H₅⁴⁺ as an irregular planar cluster, lowest π state: a lower bound from the local energy of a combination of Slater functions

An electron moves around these fixed nuclei, with positions (x, y, z) in bohr:
  1: charge 1 at (−1.8, 0.8, 0)
  2: charge 1 at (−1.1, −0.8, 0)
  3: charge 1 at (0.4, 0.6, 0)
  4: charge 1 at (0.6, −1.1, 0)
  5: charge 1 at (1.9, 0.5, 0)
E is the lowest level that is odd in z. In atomic units, without the constant repulsion between the nuclei, H = −∇²/2 + V, where V is the sum over the nuclei of −(charge)/(distance from the nucleus). The lowest such state is χ = z times a positive function, as it has no nodes beyond those that its symmetry forces. Since ∇²χ = 0, ∇²(χf) = χΔf, where Δf = ∇²f + 2∇χ·∇f/χ.
A variational calculation with many Gaussians gives E ≈ −1.6223 (computed). The task is to prove a lower bound without a basis set.

Terms that are alike share a coefficient, and are written as sums:
  Σ is over all the nuclei
  Σ_A is over nucleus 1
  Σ_B is over nucleus 2
  Σ_D is over nucleus 4
  Σ_F is over nucleus 5
  Σ_K is over the pair (3, 5), 1.5 apart
  Σ_L is over the pair (3, 4), 1.7 apart
  Σ_M is over the pair (1, 2), 1.7 apart
  Σ_N is over the pair (2, 4), 1.7 apart
  Σ_O is over the pair (2, 3), 2.1 apart
  Σ_P is over the pair (4, 5), 2.1 apart
  Σ_T is over the triple (3, 4, 5)
  Σ_U is over the triple (2, 3, 4)
Inside a sum, a, b and d are the electron's distances from the first, second and third nucleus. So |∇a| = 1 and Δa = 4/a, and c = ∇a·∇b is the cosine of the angle between the directions to the two nuclei. Also r² = x² + y² + z².

For a positive function P, which may have cusps but no kink across a surface, the local energy of φ = χP is
  W = Hφ/φ = V − ΔP/(2P).
For any state ψ of this symmetry, integration by parts gives ⟨ψ|H − W|ψ⟩ = ∫|∇ψ − ψ∇φ/φ|²/2 ≥ 0, so E ≥ inf W (Barta's inequality). If P is a linear combination of fixed functions, W ≥ a given bound is one linear constraint on the coefficients for each point, so the best bound comes from linear programs, and needs no integrals. Only a few constraints are active. Adding a multiple of f to P changes W at the rate ((V − W)f − Δf/2)/P. The sum of these rates, weighted by the active constraints' Lagrange multipliers, is the rate at which the best bound starts to change, so it gives the coefficient's sign. The exception is an f that outgrows P far away, as a negative coefficient would then make P negative. Limits are for ε → 0⁺. Where W diverges, the constraint is that its leading coefficient is not negative, and the rates are those of that coefficient. The rates use the printed coefficients. Multipliers and optimized values are only computed. The multipliers add up to 1, apart from those where W diverges, and negligible ones are left out. “Proved” means that P > 0 and W ≥ the bound were verified for all configurations by interval arithmetic on boxes, with 1/r as a coordinate far away, and with each pole bounded through its coefficient. Proved bounds are rounded down, and the gaps and their percentages come from the bounds and E as printed.

Far away, W tends to −k²/2 if P falls off as exp(−kr), so the bound can only approach E if k ≤ √(−2E) ≈ 1.80. Start with equal orbitals on all the nuclei, P = Σ(exp(−1.7a)). At a nucleus, W has a pole with coefficient 3.4/P minus the charge. For one nucleus of each kind:
  nucleus 1: P ≈ 1.082, coefficient 2.142
  nucleus 2: P ≈ 1.139, coefficient 1.985
  nucleus 3: P ≈ 1.186, coefficient 1.867
  nucleus 4: P ≈ 1.143, coefficient 1.975
  nucleus 5: P ≈ 1.113, coefficient 2.055
No pole is negative, and E ≥ −2.21 is proved, which leaves a gap of 0.59 to the computed E. W is lowest at (−0.2, −0.2, 0), 1.0 from nucleus 3, which is constraint (1).

Each new term comes from a scan of simple ones, with exponents and constants sized from the variational calculation. Every candidate in turn is added, with all the coefficients roughly optimized, and is set aside if that fails or makes them very large. One of the rest is picked by how close its bound comes to the computed E, with a penalty for a long formula. The other candidates shown are sampled afterwards, favouring those that gain, but leaving out any that beat it or nearly tie. Pairs of the candidates shown are tried too, though some may be skipped. A pair is kept only if it looks clearly better than those tried that include the term picked and have no tiny coefficient. The search also tries dropping a term that it added earlier. These tries are reported only when they are adopted.

Round 1. About 220 candidates are tried for a term βf, including these:
  f = Σ_L(exp(−0.34a − 1.36b)), Δf = Σ_L((−1.36/a − 5.44/b + 0.1156(17 + 8c)) exp(−0.34a − 1.36b)).
  f = Σ_P(exp(−1.7a)/(2 + b)), Δf = Σ_P((−6.8/(a(2 + b)) + 2.89/(2 + b) − 4/(b(2 + b)²) + 3.4c/(2 + b)² + 2/(2 + b)³) exp(−1.7a)).
  f = Σ_L((a − b) exp(−1.7a)), Δf = Σ_L((4/a − 6.8(a − b)/a − 4/b + 3.4(c − 1) + 2.89(a − b)) exp(−1.7a)).
  f = Σ_D(a exp(−1.7a)), Δf = Σ_D((4/a − 10.2 + 2.89a) exp(−1.7a)). It outgrows P far away, so β ≥ 0.
  f = Σ_U(exp(−0.57a − 0.57b − 0.57d)).
  f = Σ_O(exp(−1.7a)/(2 + b)), Δf = Σ_O((−6.8/(a(2 + b)) + 2.89/(2 + b) − 4/(b(2 + b)²) + 3.4c/(2 + b)² + 2/(2 + b)³) exp(−1.7a)).
With all the coefficients optimized again:
  f | rate at (1) | best β | bound
  Σ_L(exp(−0.34a − 1.36b)) | 0.13 | 0.22 | −2.18
  Σ_P(exp(−1.7a)/(2 + b)) | −0.0092 | no gain (meaning under about 1% of what is left to gain)
  Σ_L((a − b) exp(−1.7a)) | 0.55 | 0.18 | −2.16
  Σ_D(a exp(−1.7a)) | −0.037 | no gain
  Σ_U(exp(−0.57a − 0.57b − 0.57d)) | 0.44 | 6.4 | −1.93
  Σ_O(exp(−1.7a)/(2 + b)) | 0.12 | 3.8 | −2.11
Keep Σ_U(exp(−0.57a − 0.57b − 0.57d)), so that P = Σ(exp(−1.7a)) + β Σ_U(exp(−0.57a − 0.57b − 0.57d)).
With β = 6, E ≥ −1.93 is proved, which leaves a gap of 0.31.
At the optimum, the active constraint is:
  (1) (−0.8, 0.7, 0.6), 1.2 from nucleus 1: multiplier 1

Round 2. About 220 candidates are tried for a term γf, including these:
  f = Σ_N(exp(−0.85a − 0.85b)), Δf = Σ_N((−3.4/a − 3.4/b + 1.445(1 + c)) exp(−0.85a − 0.85b)).
  f = Σ_L(exp(−1.5a − 1.5b)), Δf = Σ_L((−6/a − 6/b + 4.5 + 4.5c) exp(−1.5a − 1.5b)).
  f = x exp(−3√(3 + r²)), Δf = (9r²x/(3 + r²) + 3r²x/((3 + r²)√(3 + r²)) − 21x/√(3 + r²)) exp(−3√(3 + r²)).
  f = Σ_F(a³ exp(−1.7a)), Δf = Σ_F((18a − 17a² + 2.89a³) exp(−1.7a)). It outgrows P far away, so γ ≥ 0.
  f = Σ_N(a exp(−1.7b)), Δf = Σ_N((4/a − 6.8a/b + 2.89a − 3.4c) exp(−1.7b)). It outgrows P far away, so γ ≥ 0.
With all the coefficients optimized again:
  f | rate at (1) | best γ | bound
  Σ_N(exp(−0.85a − 0.85b)) | −0.028 | −2.2 | −1.88
  Σ_L(exp(−1.5a − 1.5b)) | −0.0088 | −0.73 | −1.92
  x exp(−3√(3 + r²)) | −0.0049 | −6.5 | −1.90
  Σ_F(a³ exp(−1.7a)) | −0.19 | no gain
  Σ_N(a exp(−1.7b)) | −0.054 | no gain
Keep Σ_N(exp(−0.85a − 0.85b)), so that P = Σ(exp(−1.7a)) + β Σ_U(exp(−0.57a − 0.57b − 0.57d)) + γ Σ_N(exp(−0.85a − 0.85b)).
With γ = −2 and β = 7, E ≥ −1.89 is proved, which leaves a gap of 0.27.

Round 3. So far k = 1.7. Try other values in P = Σ(exp(−ka)) + β Σ_U(exp(−ka/3 − kb/3 − kd/3)) + γ Σ_N(exp(−0.5ka − 0.5kb)), with k/3 rounded up to two digits, optimizing the coefficients for each:
  k = 1.2: −2.115
  k = 1.4: −1.966
  k = 1.5: −1.916
  k = 1.6: −1.871
  k = 1.7: −1.879
  k = 1.8: −1.939
Keep k = 1.6, so that P = Σ(exp(−1.6a)) + β Σ_U(exp(−0.54a − 0.54b − 0.54d)) + γ Σ_N(exp(−0.8a − 0.8b)).
With γ = −2 and β = 6, E ≥ −1.88 is proved, which leaves a gap of 0.26.

Round 4. About 220 candidates are tried for a term δf, including these:
  f = Σ_M((a² − b²) exp(−6a)), Δf = Σ_M((−48a + 24b²/a + 36a² − 36b² + 24bc) exp(−6a)).
  f = Σ_O(ab exp(−1.5a − 1.5b)), Δf = Σ_O((4a/b + 4b/a − 9a − 9b + 2c + 4.5ab − 3ac − 3bc + 4.5abc) exp(−1.5a − 1.5b)).
  f = Σ_M((a² − b²) exp(−3a)), Δf = Σ_M((−24a + 12b²/a + 9a² − 9b² + 12bc) exp(−3a)).
  f = Σ_O(a² exp(−1.6b)), Δf = Σ_O((10 − 6.4a²/b + 2.56a² − 6.4ac) exp(−1.6b)). It outgrows P far away, so δ ≥ 0.
  f = Σ_P(exp(−1.28a − 0.32b)), Δf = Σ_P((−5.12/a − 1.28/b + 0.1024(17 + 8c)) exp(−1.28a − 0.32b)).
  f = Σ_T(exp(−0.54a − 0.54b − 0.54d)).
  f = Σ_F(a exp(−3a)), Δf = Σ_F((4/a − 18 + 9a) exp(−3a)).
With all the coefficients optimized again:
  f | best δ | bound
  Σ_M((a² − b²) exp(−6a)) | 0.060 | −1.868
  Σ_O(ab exp(−1.5a − 1.5b)) | 1.2 | −1.833
  Σ_M((a² − b²) exp(−3a)) | 0.13 | −1.840
  Σ_O(a² exp(−1.6b)) | no gain
  Σ_P(exp(−1.28a − 0.32b)) | −0.23 | −1.865
  Σ_T(exp(−0.54a − 0.54b − 0.54d)) | −0.15 | −1.866
  Σ_F(a exp(−3a)) | no gain
Keep Σ_O(ab exp(−1.5a − 1.5b)), so that P = Σ(exp(−1.6a)) + β Σ_U(exp(−0.54a − 0.54b − 0.54d)) + γ Σ_N(exp(−0.8a − 0.8b)) + δ Σ_O(ab exp(−1.5a − 1.5b)).
With δ = 1.2, γ = −2 and β = 6, E ≥ −1.84 is proved, which leaves a gap of 0.22.
At the optimum, the active constraints are:
  (1) (1.23, −0.15, 0.35), 1.0 from nucleus 5: multiplier 0.79
  (2) (−0.8, 0.6, 0.9), 1.4 from nucleus 1: multiplier 0.11
  (3) (−0.4, −1.7, 0), 1.1 from nucleus 2: multiplier 0.1

Round 5. About 220 candidates are tried for a term ηf, including these:
  f = Σ_P((b − a) exp(−1.6b)), Δf = Σ_P((−4/a + 4/b − 9.6 + 6.4a/b − 2.56a + 2.56b + 3.2c) exp(−1.6b)).
  f = Σ_K(ab exp(−1.5a − 1.5b)), Δf = Σ_K((4a/b + 4b/a − 9a − 9b + 2c + 4.5ab − 3ac − 3bc + 4.5abc) exp(−1.5a − 1.5b)).
  f = Σ_B(a² exp(−1.6a)), Δf = Σ_B((10 − 12.8a + 2.56a²) exp(−1.6a)). It outgrows P far away, so η ≥ 0.
  f = Σ_L(exp(−1.6b)/(2 + a)), Δf = Σ_L((−6.4/(b(2 + a)) + 2.56/(2 + a) − 4/(a(2 + a)²) + 3.2c/(2 + a)² + 2/(2 + a)³) exp(−1.6b)).
  f = Σ_A(exp(−3a)), Δf = Σ_A((9 − 12/a) exp(−3a)).
With all the coefficients optimized again:
  f | rates at (1), (2), (3) | weighted sum | best η | bound
  Σ_P((b − a) exp(−1.6b)) | 0.56, 0.0020, −0.017 | 0.44 | 0.27 | −1.809
  Σ_K(ab exp(−1.5a − 1.5b)) | 0.053, −0.0074, −0.0054 | 0.041 | 0.65 | −1.817
  Σ_B(a² exp(−1.6a)) | −0.15, −0.063, −0.20 | −0.15 | no gain
  Σ_L(exp(−1.6b)/(2 + a)) | 0.015, −0.010, 0.024 | 0.013 | 1.0 | −1.828
  Σ_A(exp(−3a)) | −0.00033, −0.032, −0.0012 | −0.0039 | no gain
Keep Σ_P((b − a) exp(−1.6b)), so that P = Σ(exp(−1.6a)) + β Σ_U(exp(−0.54a − 0.54b − 0.54d)) + γ Σ_N(exp(−0.8a − 0.8b)) + δ Σ_O(ab exp(−1.5a − 1.5b)) + η Σ_P((b − a) exp(−1.6b)).
With η = 0.2, δ = 4, γ = −2 and β = 7, E ≥ −1.812 is proved, which leaves a gap of 0.19.

Round 6. About 210 candidates are tried for a term ζf, including these:
  f = exp(−1.6√(3 + r²)), Δf = (2.56r²/(3 + r²) + 1.6r²/((3 + r²)√(3 + r²)) − 8/√(3 + r²)) exp(−1.6√(3 + r²)).
  f = Σ_L((a + b)² exp(−0.8a − 0.8b)), Δf = Σ_L((8(a + b)/a − 3.2(a + b)²/a + 8(a + b)/b − 3.2(a + b)²/b + 4(1 + c) − 6.4(1 + c)(a + b) + 1.28(1 + c)(a + b)²) exp(−0.8a − 0.8b)). It outgrows P far away, so ζ ≥ 0.
  f = Σ_O(ab exp(−0.8a − 0.8b)), Δf = Σ_O((4a/b + 4b/a − 1.6a(3 + c) − 1.6b(3 + c) + 2c + 1.28ab(1 + c)) exp(−0.8a − 0.8b)). It outgrows P far away, so ζ ≥ 0.
  f = Σ_P((a − b)² exp(−0.8a − 0.8b)), Δf = Σ_P((8(a − b)/a − 3.2(a − b)²/a − 8(a − b)/b − 3.2(a − b)²/b + 4(1 − c) + 1.28(1 + c)(a − b)²) exp(−0.8a − 0.8b)).
  f = Σ_F(a exp(−1.6a)), Δf = Σ_F((4/a − 9.6 + 2.56a) exp(−1.6a)). It outgrows P far away, so ζ ≥ 0.
With all the coefficients optimized again:
  f | best ζ | bound
  exp(−1.6√(3 + r²)) | 3.1 | −1.757
  Σ_L((a + b)² exp(−0.8a − 0.8b)) | 0.045 | −1.784
  Σ_O(ab exp(−0.8a − 0.8b)) | 0.16 | −1.777
  Σ_P((a − b)² exp(−0.8a − 0.8b)) | no gain
  Σ_F(a exp(−1.6a)) | no gain
Keep exp(−1.6√(3 + r²)), so that P = Σ(exp(−1.6a)) + β Σ_U(exp(−0.54a − 0.54b − 0.54d)) + γ Σ_N(exp(−0.8a − 0.8b)) + δ Σ_O(ab exp(−1.5a − 1.5b)) + η Σ_P((b − a) exp(−1.6b)) + ζ exp(−1.6√(3 + r²)).
With ζ = 3, η = 0.27, δ = 4, γ = −1 and β = 2.5, E ≥ −1.759 is proved, which leaves a gap of 0.14.

In all, P = Σ(exp(−1.6a)) + 2.5 Σ_U(exp(−0.54a − 0.54b − 0.54d)) − Σ_N(exp(−0.8a − 0.8b)) + 4 Σ_O(ab exp(−1.5a − 1.5b)) + 0.27 Σ_P((b − a) exp(−1.6b)) + 3 exp(−1.6√(3 + r²))
gives E ≥ −1.759. The gap is 8.4% of the binding energy, −E.